Building the Kantorovich potential of three electrons on 6 sites of a square lattice

A finite lattice model has three electrons, at most one per site. The sites are A (0,0), B (1,0), C (0,1), D (1,1), E (0,2), F (1,2):

  A B
  C D
  E F

The Coulomb pair energy 36/r is rounded to w = 36, 25, 18, 16 at squared distances r² = 1, 2, 4, 5. The mean occupations are ρ = A 0.3, B 0.3, C 0.9, D 0.9, E 0.3, F 0.3. A plan is a mixture of configurations (lists of occupied sites) with these means, and V is the least mean repulsion of any plan. No quantum state with these occupations has less.

The pair energies are
   B  C  D  E  F
A 36 36 25 18 16
B    25 36 16 18
C       36 36 25
D          25 36
E             36

Given any potential u on the sites, call a configuration's repulsion minus its sum of u its net energy. If c is the lowest of the 20 net energies, averaging gives V ≥ c + Σ u_i ρ_i. Start from the Hartree potential Σ_{j≠i} w_ij ρ_j, rounded: u = A 76, B 76, C 69, D 69, E 76, F 76. The lowest are ABE, ABF, AEF, BEF, with c = 70 − 76 − 76 − 76 = −158, so V ≥ −158 + 215.4 = 57.4.

If every lowest configuration has at most k electrons in a set S, but ρ(S) > k, raising u on S by δ gains δ(ρ(S) − k), until a fuller configuration ties. Each step scans many sets for an S with a large gain. It lists the configurations that are lowest, then one that ties with them soonest and its present net energy.
1. S = ABCD has ρ = 2.4 but gets at most 2 from ABE, ABF, AEF, BEF. ABC has 3 there, at 97 − 76 − 76 − 69 = −124, so δ = 34. Now u = (110, 110, 103, 103, 76, 76), c = −226, V ≥ 71.
2. S = CDEF has ρ = 2.4 but gets 1 from ABC, ABD, ABE, ABF. ADE has 2 there, at 68 − 110 − 103 − 76 = −221, so δ = 5. Now u = (110, 110, 108, 108, 81, 81), c = −231, V ≥ 78.
3. S = CDEF has ρ = 2.4 but gets at most 2 from ABC, ABD, ABE, ABF, ADE, BCF. CDE has 3 there, at 97 − 108 − 108 − 81 = −200, so δ = 31. Now u = (110, 110, 139, 139, 112, 112), c = −293, V ≥ 90.4.
4. S = ABCD has ρ = 2.4 but gets 2 from ADE, BCF, CDE, CDF. ACD has 3 there, at 97 − 110 − 139 − 139 = −291, so δ = 2. Now u = (112, 112, 141, 141, 112, 112), c = −297, V ≥ 91.2.

The lowest configurations can now be mixed into ρ, and such a plan attains the bound:
probability | configuration | repulsion | sum of u
0.2 | ACD | 36 + 25 + 36 = 97 | 394
0.2 | BCD | 25 + 36 + 36 = 97 | 394
0.2 | CDE | 36 + 36 + 25 = 97 | 394
0.2 | CDF | 36 + 25 + 36 = 97 | 394
0.1 | ADE | 25 + 18 + 25 = 68 | 365
0.1 | BCF | 25 + 18 + 25 = 68 | 365
Hence V = 0.2·97 + 0.2·97 + 0.2·97 + 0.2·97 + 0.1·68 + 0.1·68 = 91.2, which is 16.44 below the mean field, Σ_{i<j} w_ij ρ_i ρ_j = 107.64. Relative to that 16.44, the gap was 206% initially, 123% after step 1, 80% after step 2 and 4.9% after step 3.

An error in the potential leaves the bound valid, at this price:
change | a lowest configuration | change in c | change in Σ u_i ρ_i | loss
u_C + 5 | ACD | −5 | 4.5 | 0.5
u_C − 5 | ADE | 0 | −4.5 | 4.5
u_D + 5 | ACD | −5 | 4.5 | 0.5
u_D − 5 | BCF | 0 | −4.5 | 4.5
u_A + 5 | ACD | −5 | 1.5 | 3.5
u_A − 5 | BCD | 0 | −1.5 | 1.5
u_B + 5 | BCD | −5 | 1.5 | 3.5
u_B − 5 | ACD | 0 | −1.5 | 1.5